At which order in the interaction does each density-matrix bound fail? The cyanate ion (NCO⁻) with C–O at 1.5 Å, (12e, 10o)

The model geometry is linear, with these bond lengths in Å: C–O 1.22; C–N 1.19. From there C–O is set to 1.5 Å, the pieces moving rigidly. H is the Coulomb Hamiltonian of 12 electrons in the 10 active orbitals of a ¹A₁ CASSCF/cc-pVDZ solution, with 5 inner orbitals (5 a₁) kept full. The orbitals listed are the canonical Hartree–Fock orbitals of this H. This finite model is defined by its integrals in double precision, and its lower bounds say nothing about the continuum.

Orbitals (C2v labels; main atomic weights):
1 (a₁): σ(C–N); N 2p 52%, C 2s 34%
2 (a₁): σ(C–O); O 2p 49%, C 2p 31%
3 (b₁), 4 (b₂): π(C–O, C–N); C 2p 37%, O 2p 36%
5 (b₁), 6 (b₂): mixed π; O 2p 58%, N 2p 35%
7 (b₁), 8 (b₂): π*(C–N); C 2p 56%, N 2p 37%
9 (a₁): σ*(C–O); O 2p 41%, C 2s 38%
10 (a₁): σ*(C–N); C 2p 37%, N 2p 22%, N 2s 18%

The determinant Φ with occupations |2222220000⟩ lies at −167.1419 hartree. E is H's lowest singlet eigenvalue, in millihartree (mEh) from there, and −E will be called the correlation energy. Now let F be Φ's Fock operator and H(λ) = F + λ(H − F), with integrals again in double precision. E(λ) is its lowest singlet eigenvalue minus ⟨Φ|H(λ)|Φ⟩. How do the lower bounds on E(λ)/λ² depend on λ?

Energy bounds are rounded outwards (lower ones down, upper ones up). The gaps and percentages that follow come from the printed numbers.

⟨H⟩ is linear in the one- and two-electron density matrices (the moments), so its minimum under conditions that every state obeys is a lower bound, here certified in interval arithmetic. The minimizing moments are called the optimum. With annihilators a, occupations n = a†a and their total N, ⟨B†B⟩ ≥ 0 for any linear combination B of monomials aa (D), a†a† (Q) or a†a (G). For aaa (T1) or a†aa (T2), the three-electron terms cancel in ⟨B†B + BB†⟩ ≥ 0. The moments are spin-invariant, and obey the sum rules ⟨X(N − 12)⟩ = ⟨XS_z⟩ = 0 for X = 1 or a†a.

The orbital energies are −662, −375, −270, −270, −154, −154, 582, 582, 666, 1490 mEh. As λ → 0, E/λ² tends to the MP2 energy. In it, moving electrons i,j → a,b gives −c(x² + y² − xy)/Δ, with the repulsion integrals x = (i,a|j,b) and y = (i,b|j,a), the rise Δ in orbital energies, and c = 1, 2 or 4 orderings of the indices. The largest terms are:
5,6 → 7,8: (5,7|6,8) = −81 and (5,8|6,7) = −8, so −4×(81² + 8² − 81×8)/1472 = −16.2
2,2 → 9,9: (2,9|2,9) = 165, so −165²/2082 = −13.1
3,4 → 7,8: (3,7|4,8) = 76 and (3,8|4,7) = 10, so −4×(76² + 10² − 76×10)/1704 = −12.0
2,5 → 7,9: (2,7|5,9) = −2 and (2,9|5,7) = 55, so −4×(2² + 55² + 2×55)/1777 = −7.1
2,6 → 8,9: (2,8|6,9) = 2 and (2,9|6,8) = −55, so −4×(2² + 55² + 2×55)/1777 = −7.1
5,5 → 7,7: (5,7|5,7) = 96, so −96²/1472 = −6.3
6,6 → 8,8: (6,8|6,8) = 96, so −96²/1472 = −6.3
From unrounded integrals, all terms add up to −157.26 (uncertified).

Bounds on E/λ², from above by the numerically exact full-CI state Ψ, with each gap as a share of that correlation energy. Pauli caps each spin orbital at one electron, and – was not solved. At λ = 2 and −1, the lowest state is no longer one that resembles Φ.
λ | weight of Φ | upper | D+Pauli | DQ | DG | DQG | DQG+T1 | DQG+T1+T2
1/32 | 0.99992 | −157.37 | −300267 (190703%) | −883 (461%) | −181.8 (16%) | −167.56 (6.5%) | −161.58 (2.7%) | –
1/16 | 0.99968 | −157.51 | −152574 (96766%) | −881 (459%) | −182.3 (16%) | −167.80 (6.5%) | −161.78 (2.7%) | –
1/8 | 0.9987 | −157.8750 | −78589 (49679%) | −880 (457%) | −183.4 (16%) | −168.41 (6.7%) | −162.30 (2.8%) | −157.8817 (0.0042%)
1/4 | 0.9948 | −158.8881 | −41355 (25928%) | −883 (456%) | −186.2 (17%) | −170.14 (7.1%) | −163.81 (3.1%) | −158.9257 (0.024%)
1/2 | 0.9781 | −162.182 | −22366 (13691%) | −916 (465%) | −194.1 (20%) | −175.72 (8.3%) | −168.85 (4.1%) | −162.415 (0.14%)
1 | 0.888 | −175.607 | −12323 (6917%) | −1383 (688%) | −224.0 (28%) | −198.1 (13%) | −189.86 (8.1%) | −177.465 (1.1%)
2 | 0.000 | −283.8 | −6775 (2287%) | −1921 (577%) | −393.6 (39%) | −345.1 (22%) | −333.5 (18%) | −314.9 (11%)
−1/2 | 0.9780 | −159.900 | −33700 (20976%) | −1199 (650%) | −191.9 (20%) | −176.43 (10%) | −167.81 (4.9%) | −160.307 (0.25%)
−1 | 0.006 | −805.203 | −18710 (2224%) | −3465 (330%) | −825.3 (2.5%) | −821.39 (2.0%) | −812.38 (0.89%) | −806.413 (0.15%)
seconds at λ = 1 | – | – | 0.3 | 0.3 | 0.4 | 0.5 | 1.3 | 12

If a gap in E goes as λᵖ, then doubling λ multiplies the gap in E/λ² by 2ᵖ⁻².
conditions | λ | p
D+Pauli | 1/32 to 1/16 | 2 + log₂(152416.49/300109.63) = 1.0
DQ | 1/32 to 1/16 | 2 + log₂(723.49/725.63) = 2.0
DG | 1/32 to 1/16 | 2 + log₂(24.79/24.43) = 2.0
DQG | 1/32 to 1/16 | 2 + log₂(10.29/10.19) = 2.0
DQG+T1 | 1/32 to 1/16 | 2 + log₂(4.27/4.21) = 2.0
DQG+T1+T2 | 1/8 to 1/4 | 2 + log₂(0.0376/0.0067) = 4.5
To judge by these couplings: D+Pauli fails already at first order; DQ, DG, DQG and DQG+T1 get the second-order (MP2) term wrong; DQG+T1+T2 has an error that falls much faster than λ².

An eigenvalue is the least value of a condition's mean square over B with coefficients of norm 1. These are uncertified, like the moments below (– if above −10⁻⁵).
λ | 1/8 | 1/4 | 1/2 | 1 | 2 | −1/2 | −1
G at the DQ optimum | −0.041 | −0.15 | −0.49 | −1.9 | −3.0 | −0.66 | −2.8
T1 at the DQG optimum | −0.00006 | −0.00025 | −0.0013 | −0.0082 | −0.069 | −0.0019 | −0.0065
T2 at the DQG optimum | −0.00010 | −0.00045 | −0.0021 | −0.012 | −0.12 | −0.0028 | −0.0094

At λ = 1/4, the DQ optimum violates G, for example on orbital 2 [σ(C–O)]. For B = a†₂↑a₂↓, B†B = (1−n₂↑)n₂↓ = n₂↓ − n₂↑n₂↓ has the mean 0.001 in Ψ, but −0.002 in that optimum.

At λ = 1/4, the DQG optimum violates T1, for example on orbitals 1 [σ(C–N)], 2 [σ(C–O)] and 10 [σ*(C–N)]. For B = a₁₀↑a₂↑a₁↑ (braces are anticommutators), {B†, B} = n₁↑n₂↑n₁₀↑ + (1−n₁↑)(1−n₂↑)(1−n₁₀↑) = 1 − n₁↑ − n₂↑ − n₁₀↑ + n₁↑n₂↑ + n₁↑n₁₀↑ + n₂↑n₁₀↑ has the mean 0.00002 in Ψ, but −0.00006 in that optimum.

At λ = 1/4, the DQG optimum violates T2, for example on orbitals 1 [σ(C–N)], 2 [σ(C–O)], 3 [π(C–O, C–N)], 7 [π*(C–N)] and 9 [σ*(C–O)]. Take B₁ = a†₃↑a₂↑a₁↑ and B₂ = a†₇↑a₉↑a₂↑.
rounded mean of | Ψ | DQG
{B₁†, B₁} = n₁↑n₂↑(1−n₃↑) + (1−n₁↑)(1−n₂↑)n₃↑ = n₃↑ + n₁↑n₂↑ − n₁↑n₃↑ − n₂↑n₃↑ | 0.00073 | 0.00075
{B₂†, B₂} = n₂↑(1−n₇↑)n₉↑ + (1−n₂↑)n₇↑(1−n₉↑) | 0.00032 | 0.00010
{B₁†, B₂} = −[n₂↑ + (1−n₂↑)]a†₁↑a†₇↑a₉↑a₃↑ = −a†₁↑a†₇↑a₉↑a₃↑ | 0.00037 | 0.00036
In the last column the cross term's size exceeds the Cauchy–Schwarz limit √(0.00075×0.00010) = 0.00027. For B = B₁ − 2B₂, ⟨B†B + BB†⟩ = 0.00075 + 4×0.00010 − 4×0.00036 = −0.00029, against 0.00053 in Ψ.

At λ = 2, the DQ optimum violates G, for example on orbitals 5 [mixed π] and 10 [σ*(C–N)]. For B = a†₅↑a₁₀↓, B†B = (1−n₅↑)n₁₀↓ = n₁₀↓ − n₅↑n₁₀↓ has the mean 0.017 in Ψ, but −0.341 in that optimum.

At λ = −1, the DG optimum violates Q, for example on orbitals 1 [σ(C–N)], 2 [σ(C–O)] and 10 [σ*(C–N)]. Take B₁ = a†₂↑a†₁₀↑ and B₂ = a†₁↑a†₁₀↑.
rounded mean of | Ψ | DG
B₁†B₁ = (1−n₂↑)(1−n₁₀↑) = 1 − n₂↑ − n₁₀↑ + n₂↑n₁₀↑ | 0.2263 | 0.2146
B₂†B₂ = (1−n₁↑)(1−n₁₀↑) = 1 − n₁↑ − n₁₀↑ + n₁↑n₁₀↑ | 0.0044 | 0.0036
B₁†B₂ = −(1 − n₁₀↑)a†₁↑a₂↑ | −0.0310 | −0.0305
In the last column the cross term's size exceeds the Cauchy–Schwarz limit √(0.2146×0.0036) = 0.0278. For B = B₁ + 6B₂, ⟨B†B⟩ = 0.2146 + 36×0.0036 − 12×0.0305 = −0.0218, against 0.0127 in Ψ.

The DQ gap is 25 times the DG gap with repulsion (λ = 1), and 132 times it with attraction (λ = −1).